Frustrating spins 1/2 and 1 on a 10-site fragment of the body-centred cubic lattice

Sites 1, 2, 3, 5, 6 have spin s = 1; sites 4, 7, 8, 9, 10 have spin s = 1/2. H = Σ J Sᵢ·Sⱼ over 14 bonds:
J = 1 on 1–4, 2–4, 4–5, 4–6, 4–7, 5–8, 6–8, 7–8, 8–9, 8–10
J = −1 on 1–3, 2–3
J = x on 3–5, 3–6
As x rises from 0, bound the first point x* at which the ground state's total spin changes.

Bounds are rounded outwards (lower ones down, upper ones up), and the intercepts and slopes of the states' lines are rounded up. Percentages come from the printed bounds.

Write H = A + xB. For x ≤ 0, Lieb–Mattis applies to the sublattices {1,2,3,5,6,7,9,10} and {4,8}, of spins 5×1 + 3×1/2 = 13/2 and 2×1/2 = 1, so S = 11/2. Let E be the lowest energy with S = 11/2, and F that of the other 7 sectors. Certified diagonalization (<0.1 s) gives, at x = 0:
S | multiplets | energy ≥ | slope ⟨B⟩ ≤
3/2 | 378 | −5.697 | −1.700
5/2 | 352 | −6.037 | −0.812
7/2 | 235 | −6.367 | 0.274
9/2 | 115 | −6.671 | 1.186
11/2 | 40 | −6.947 | 1.910
13/2 | 9 | −3.077 | 1.947
15/2 | 1 | 1.999 | 2.001
The one sector left out has energy ≥ −5.373.

Split B into solvable pieces, with S(…) summing spins:
  S₃·S(5,6) ≥ −1×(2 + 1) = −3
So B ≥ −3. By Weyl, F ≥ −6.671 − 3x while E's state at x = 0 gives E ≤ −6.946 + 1.91x, so x* ≥ 0.275/4.91 ≥ 0.0560.

E and F are concave, so they lie above their chords and below their states' lines ⟨A⟩ + x⟨B⟩. The spin holds while one of E's lines is under F's chords, and has changed once one of F's lines is under E's chords. A coarse scan first finds the spin changed at x = 0.5, so start there.
x = 0.5: E ≥ −6.011 with line −6.919 + 1.818x, and F ≥ −6.848 (S = 5/2) with line −5.765 − 2.163x.
  −6.946 + 1.91x minus F's chord is −0.275 at 0 and 0.857 at 0.5, so x* ≥ 0.5×0.275/1.132 ≥ 0.12.
  −5.765 − 2.163x minus E's chord is 1.182 at 0 and −0.8355 at 0.5, so x* ≤ 0.5×1.182/2.0175 ≤ 0.30.
x = 0.2: E ≥ −6.567 with line −6.943 + 1.884x, and F ≥ −6.541 (S = 9/2) with line −6.568 + 0.144x.
  [0, 0.2] is safe: at worst, at 0.2, −6.566 < −6.541.
  −6.943 + 1.884x minus F's chord is −0.0252 at 0.2 and 0.847 at 0.5, so x* ≥ 0.2 + 0.3×0.0252/0.8722 ≥ 0.2086.
  −6.568 + 0.144x minus E's chord is 0.0278 at 0.2 and −0.485 at 0.5, so x* ≤ 0.2 + 0.3×0.0278/0.5128 ≤ 0.2163.
x = 0.22: E ≥ −6.5291 with line −6.9427 + 1.8802x, and F ≥ −6.5381 (S = 9/2) with line −6.5523 + 0.0651x.
  −6.9427 + 1.8802x minus F's chord is −0.02566 at 0.2 and 0.009044 at 0.22, so x* ≥ 0.2 + 0.02×0.02566/0.034704 ≥ 0.2147.
  −6.5523 + 0.0651x minus E's chord is 0.02772 at 0.2 and −0.008878 at 0.22, so x* ≤ 0.2 + 0.02×0.02772/0.036598 ≤ 0.2152.

So 0.2147 ≤ x* ≤ 0.2152. The width is 0.23% of the lower end, and Weyl's bound reached 26% of that end. To first order in x, S = 5/2 would cross at (−6.037 + 6.947)/(1.91 + 0.812) ≈ 0.334. Classical spins start to cant near 0.208. Further diagonalization finds a ground state with S = 9/2 at x = 0.216; S = 5/2 at x = 0.5; S = 3/2 at x = 1, 1.5, 2, 3, 5 and 10.